A spin-8 Bose gas with collision energies 6, 1, 0, 4, 6, 4, 7, 5, 1: bounds for all particle numbers

N bosons of spin f = 8 share one spatial mode, so each has 17 states. With n_F the number of pairs of total spin F = 0, 2, 4, 6, 8, 10, 12, 14, 16,
H = 6 n₀ + n₂ + 4 n₆ + 6 n₈ + 4 n₁₀ + 7 n₁₂ + 5 n₁₄ + n₁₆.
Bound the ground-state energy E_N for every N, and the energy per pair e = lim 2E_N/N².

Bounds are rounded outwards (lower ones down, upper ones up), and the certificate's constant and x_F terms down.

The energy per pair is linear in the fractions x_F of pairs with each F, and any condensate bounds it from above. In one Zeeman state the x_F are squared Clebsch–Gordan coefficients, and the energies are about 1 for |8⟩, 2.935 for |7⟩, 4.096 for |6⟩, 3.703 for |5⟩, 4.107 for |4⟩, 3.887 for |3⟩, 3.239 for |2⟩, 3.145 for |1⟩ and 3.404 for |0⟩. The lowest has x = (0, 0, 0, 0, 0, 0, 0, 0, 1). Among all superpositions of two Zeeman states, the following have the two lowest interior minima. The state √p |2⟩ + √(1 − p) |0⟩ has at most 3.23924859 p² + 3.40421363 (1 − p)² + 3.31204164 p(1 − p), which is at most 2.486834 at p = 21/40. The state √p |3⟩ + √(1 − p) |1⟩ has at most 3.8865206 p² + 3.1452776 (1 − p)² + 3.4600870 p(1 − p), which is at most 2.584514 at p = 0.396. A search over all 17 amplitudes finds nothing below the best of these, so e ≤ 1.000000, with x ≈ (0, 0, 0, 0, 0, 0, 0, 0, 1.000).

For k = 1, …, 16, the rank-k multipole's square, N + 2 Σ R_k(F) n_F with the 6j symbol R_k(F) = 17{8 8 F; 8 8 k}, isn't negative. So G_k = Σ R_k(F) x_F ≥ −1/(N − 1), which tends to 0. Minimizing over the x_F under such conditions bounds e from below. Start from e ≥ 0 at x₄ = 1, and each time impose the violated one that gains most. Only the closest runners-up are named, and bounds come from the unrounded minima.
1. G₁₄ ≈ x₀ − 0.182 x₂ − 0.2851 x₄ + 0.3483 x₆ + 0.2886 x₈ + 0.0667 x₁₀ + 0.0055 x₁₂ + 0.0001 x₁₄ + 5×10⁻⁷ x₁₆ is −0.285 there. Imposing G₁₄ ≥ 0 gives e ≥ 0.999998, at x₄ ≈ 0.000002 and x₁₆ ≈ 0.999998. In its place, G₈ (which was −0.28) would give 0.958858, G₆ (which was −0.42) would give 0.630440 and G₁ (which was −0.86) would give 0.492063.
All 16 now hold. As Σ x_F = 1,
6 x₀ + x₂ + 4 x₆ + 6 x₈ + 4 x₁₀ + 7 x₁₂ + 5 x₁₄ + x₁₆ ≥ 0.9999984 + 3.51 G₁₄ + 1.4900016 x₀ + 0.6388831 x₂ + 0.0006594 x₄ + 1.7774586 x₆ + 3.9871617 x₈ + 2.76589 x₁₀ + 5.9806554 x₁₂ + 3.9995207 x₁₄,
so for every N, 0.9999984 N(N − 1) − 3.51 N ≤ 2E_N ≤ N(N − 1). This certificate is rounded.

Before rounding, the two sides agree within 10⁻⁵, so no condensate beats the best one found by more than that, while the mean over all pair states is 602/153. Unrounded, the best condensate has, for k ≤ 8, G₁ ≈ 0.89, G₂ ≈ 0.70, G₃ ≈ 0.49, G₄ ≈ 0.30, G₅ ≈ 0.17, G₆ ≈ 0.079, G₇ ≈ 0.033, G₈ ≈ 0.012.

At finite N, the bounds on E_N are:
N | ≥ (same certificate) | ≥ (linear program at this N) | ≤ (diagonalization) | ≤ (condensate)
4 | −1.1 | 1.8 | 6.0 | 6.0
5 | 1.2 | 3.4 | 10.0 | 10.0
6 | 4.4 | 6.4 | 15.0 | 15.0
8 | 13.9 | 15.0 | 28.0 | 28.0